Delsarte–Yudin and Cohn–Woo three-point bounds for 27 particles on the sphere S¹⁰ with the Coulomb repulsion 1/r

N = 27 classical particles lie on the unit sphere in ℝ¹¹, and r is the chord between two. The energy E sums 1/r over all 351 pairs, and E₀ is its minimum.

Bounds are rounded outwards (lower ones down, upper ones up). The percentages that pairs and triples leave or close come from the printed bounds.

With t = x·y = 1 − r²/2, a pair has f(t) = 1/(2 − 2t)^(1/2). The zonal polynomials of S¹⁰ are P₁ = t, P₂ = (11t² − 1)/10, P₃ = (13t³ − 3t)/10, P₄ = (65t⁴ − 26t² + 1)/40, … By the addition theorem, each structure factor S_k = 1 + (2/27) Σ_pairs P_k(t) is a sum of squares. For h = Σ c_k P_k,
E = 364.5 c₀ − 13.5 h(1) + Σ_pairs (f − h) + 13.5 Σ_(k≥1) c_k S_k,
so E₀ ≥ 364.5 c₀ − 13.5 h(1) if h ≤ f and c₁, c₂, … ≥ 0.

Where should h touch f? The uniform moments are ⟨t^j⟩ = 0, 1/11, 0, 3/143, … If S₁ to S_m vanished, a particle's 26 partners would have Σ t^j = 27⟨t^j⟩ − 1 = −1, 16/11, −1, −62/143, … up to j = m. Rule m, the Gauss or Radau quadrature for these sums, puts w partners at each root t of a polynomial. As f's derivatives are nonnegative, its Hermite interpolant there is an h ≤ f. Each has c_k ≥ 0, and proves E₀ ≥ 13.5 Σ w f. The last column is the rule's own 1 + Σ w P_(m+1)(t), which no real configuration can make negative. All entries are calculated from the unrounded t and w.
m | polynomial | t (w) | f(t) | lower bound | S_(m+1)
1 | 26t + 1 | −1/26 (26) | 0.6939 | 243.55 | −1.6
2 | (t + 1)(55t − 1) | −1 (1.45), 0.018 (24.55) | 0.5000, 0.7136 | 246.310 | −0.58
3 | 33t² + 22t − 1 | −0.709 (2.81), 0.043 (23.19) | 0.5408, 0.7227 | 246.781 | 1.9
At m = 4, the rule has a root outside (−1, 1). Rule 3 has S₅ = 1.1, S₆ = 0.77, S₇ = 1.0, S₈ = 1.0, S₉ = 1.1, and nothing negative up to k = 16, so by duality those degrees add nothing.

For an explicit h of degree 3, round the nodes to −0.7, −0.7, 0, 0 (doubled where h is tangent). Calculated unrounded and shown to 5 decimals, f's divided differences are
order 0: 0.54233, 0.54233, 0.70711, 0.70711
order 1: 0.15951, 0.2354, 0.35355
order 2: 0.10842, 0.16879
order 3: 0.08624
h = 0.54233 + 0.15951(t + 0.7) + 0.10842(t + 0.7)² + 0.08624(t + 0.7)²t
= 0.70711 + 0.35355t + 0.22916t² + 0.08624t³
= 0.72794 + 0.37346 P₁ + 0.20833 P₂ + 0.06634 P₃.
Here f − h = (t + 0.7)²t² f⁽⁴⁾(ξ)/24 ≥ 0, h(1) = 1.3761 and E₀ ≥ 246.75.

Could real particles follow rule 3? Call its shells A, B. The polynomials ℓ_a = Σ ℓ_ak P_k that are 1 on shell a and 0 on the others are 0.0568 − 1.3296 P₁, 0.9432 + 1.3296 P₁. Sums of their products would be uniform averages, so a pair in shell c, at t, would carry 27 Σ ℓ_ak ℓ_bk P_k(t)/n_k − ℓ_a(1)δ_bc − ℓ_b(1)δ_ac triangles with the other sides a and b, where n_k = 1, 11 counts harmonics. The table uses the unrounded t and ℓ.
ab on c | Gram determinant | count
AA on A | −1.224 | −0.445
AB on A | 0.035 | 2.252
BB on A | 0.491 | 20.942
AA on B | 0.035 | 0.272
AB on B | 0.491 | 2.534
BB on B | 0.995 | 19.66
The count is negative for AA on A. About one particle, each of its B partners would see others at azimuthal cosines −0.713 (×2.534), 0.041 (×19.66), so (from the unrounded values) their structure factors on S⁹ would start 0, 0, 0.11, 1.82, 1.09, 0.72.

For three distinct particles x, y, z let u = x·y, v = x·z, p = y·z − uv and q = (1 − u²)(1 − v²). The zonal polynomials of the azimuths about x become Q₀ = 1, Q₁ = p, Q₂ = (10p² − q)/9, Q₃ = (4p³ − pq)/3, Q₄ = (56p⁴ − 24p²q + q²)/33, Q₅ = (224p⁵ − 140p³q + 15pq²)/99, … Averaged over triples, M_k[i, j] = 25⟨u^i v^j Q_k⟩ + ⟨u^(i+j) (1 − u²)^k⟩ is positive semidefinite, by the same addition theorem, and the Gram determinant requires q ≥ p². A semidefinite program adds this up to total degree D, and interval arithmetic verifies its bound.
D | moments | nearest shells t (w) with w > 0.06, uncertified | lower bound | seconds
6 | 22 | −1 (0.3), −0.65 (2.5), 0.02 (17.2), 0.11 (6) | 246.831 | 0.1
8 | 40 | −0.81 (1.8), −0.14 (6.2), 0.07 (17.8), 0.45 (0.2) | 246.9648 | 0.5
10 | 66 | −1 (0.3), −0.77 (1.5), −0.38 (0.6), −0.02 (18), 0.18 (5.6) | 246.9889 | 1.0
12 | 101 | …, −0.94 (0.3), −0.72 (1.5), −0.12 (2.9), 0.02 (18.4), 0.24 (2.7) | 247.0033 | 2.8
14 | 146 | …, −0.74 (1.7), −0.34 (0.2), −0.0002 (21), 0.2 (0.6), 0.26 (2.1) | 247.0057 | 9.3
16 | 203 | …, −0.5 (0.1), −0.1 (0.8), 0.003 (20.6), 0.24 (1.4), 0.27 (1.1) | 247.0062 | 21

The best of 1000 numerical descents has, numerically, 9 kinds of site, with t from −1 to 0.311. Its verified energy gives 247.0062 ≤ E₀ ≤ 247.0396. Random positions average 258.74, so the correlation energy (the amount that the upper bound saves) is 11.70. Pairs alone leave 2.2% of the correlation energy. Triples close 19.3% of that at D = 6, 71.1% at D = 8, 80.4% at D = 10, 86.0% at D = 12, 86.9% at D = 14 and 87.1% at D = 16, leaving 0.29%.

At D = 8 the gain over pairs (uncertified) falls to 58% without M₀, 22% without M₁ and 59% without M₂. It stays above 95% without any one of q ≥ p², M₃ and M₄. At D = 16, S₁ to S₅ are 0, 0.0053, 0.019, 2.1, 0.63 in the relaxed optimum (where 0 means under 10⁻⁴) and 0, 0.0017, 3.9×10⁻⁶, 2.2, 0.37 in the trial. On the trial, the certificate's slack comes from M₃ (36%), penalized triangles (29%), M₂ (25%), M₀ (8%) and smaller terms (2%). No pair's slack can exceed the gap, so interval bounds on it show that a ground state has every r ≥ 0.35.